When do the charges 4 and −5 bind the state (0,1,0)?

An electron in ℝ³ has H = −½Δ − 4/r_A + 5/r_B in atomic units, with A and B fixed R apart. In ξ = (r_A+r_B)/R and η = (r_B−r_A)/R, that state has axial angular momentum m = 0, no node in ξ and one node in η. We enclose the critical distance R* beyond which its energy E is negative.

Bounds are rounded outwards (lower ones down, upper ones up). Gaps and percentages come from the printed bounds, and the last table's shares are rounded down.

Far apart it is A's n = 2 parabolic state with n₁ = 0 and n₂ = 1, and E ≈ −2 + 5/R + 15/(4R²), whose first two terms cancel at R = 2.5. By scaling, a level once bound stays so as R grows. At zero energy, 2r_Ar_B·H splits into X = −∂(ξ²−1)∂ + Rξ and Y = −∂(1−η²)∂ − 9Rη. The state is bound exactly when X's lowest eigenvalue α and Y's second β have α + β < 0.
Put κ² = 2R and x = κ(ξ−1). Expand in Laguerre functions, f = e^(−x/2) Σ cₖLₖ(x). X is the diagonal κ(2k+1) + κ²/2 + ¼, plus D†D with D = x d/dx + ½. D†D is a sum of squares, Σ ¼[k·cₖ₋₁ − (k+1)cₖ₊₁]². On series Σ (2l+1)uₗPₗ(η) of Legendre polynomials, Y has the form Σ [(2l+1)(l²+l−9R)uₗ² + 9R(l+1)(uₗ−uₗ₊₁)²]. Dropping squares lowers every eigenvalue, setting coefficients to zero raises it, and the negative pivots of Gaussian elimination count a form's negative eigenvalues. Forms are shown rounded, but their pivots come from the exact ones.

Take κ = 2.35, so R = 2.76125, and drop the squares that reach k ≥ 3 or l ≥ 7. X − 5.5 leaves a tail ≥ 13.9 and
−0.1388c₀² + 4.561c₁² + 9.261c₂² + 0.25c₁² + 0.25(c₀ − 2c₂)²,
with the pivots 0.111 (c₀), 4.81 (c₁), 8.01 (c₂), so α ≥ 5.5. Y + 5.5 leaves a tail ≥ 36.6 and this matrix:
l | diagonal | to l+1 | pivot
0 | 5.5 | −24.85 | 5.50
1 | 22.5 | −49.70 | −89.8
2 | 57.5 | −74.55 | 85.0
3 | 122.5 | −99.41 | 57.1
4 | 229.5 | −124.3 | 56.5
5 | 390.5 | −149.1 | 117
6 | 443.5 | – | 254
With one negative pivot, β ≥ −5.5, so R* ≥ 2.76125.

Take κ = 2.4, so R = 2.88, and zero the coefficients with k ≥ 3 or l ≥ 7. X − 5.8 leaves the form
−0.27c₀² + 4.53c₁² + 9.33c₂² + 0.25c₁² + 0.25(c₀ − 2c₂)² + 0.25(2c₁)² + 0.25(3c₂)²,
with the pivots −0.0200 (c₀), 5.78 (c₁), 25.1 (c₂), so α < 5.8. Y + 5.8 leaves this matrix:
l | diagonal | to l+1 | pivot
0 | 5.8 | −25.92 | 5.80
1 | 23.4 | −51.84 | −92.4
2 | 59 | −77.76 | 88.1
3 | 124.6 | −103.7 | 55.9
4 | 232.2 | −129.6 | 40.1
5 | 393.8 | −155.5 | −25.5
6 | 621.4 | – | 1570
With 2 negative pivots, β < −5.8, so R* < 2.88.

With R tuned, longer cuts close in on R*:
Laguerre terms | Legendre terms | R* ≥ | R* < | gap/R* | time
2 | 3 | 1.76 | none | – | 9 ms
2 | 5 | 2.40 | 3.04 | 23% | 7 ms
2 | 7 | 2.771 | 2.846 | 2.6% | 9 ms
3 | 7 | 2.8304 | 2.8401 | 0.34% | 9 ms
3 | 9 | 2.8376 | 2.8388 | 0.042% | 10 ms
4 | 9 | 2.8376 | 2.8388 | 0.042% | 10 ms
6 | 9 | 2.838601 | 2.838649 | 0.0017% | 20 ms
9 | 11 | 2.83864155 | 2.83864169 | 4.9×10⁻⁶% | 30 ms
The estimate 2.5 was 12% too small.

Past 2.84, separation at E < 0 encloses the energy:
R | E | share of −2, at least | large-R series
3.1 | [−0.139, −0.138] | 6.9% | 0.00312
3.7 | [−0.430, −0.429] | 21% | −0.375
4.5 | [−0.722, −0.721] | 36% | −0.704
5.7 | [−1.02, −1.01] | 50% | −1.01
8.5 | [−1.36, −1.35] | 67% | −1.36
14 | [−1.63, −1.62] | 81% | −1.62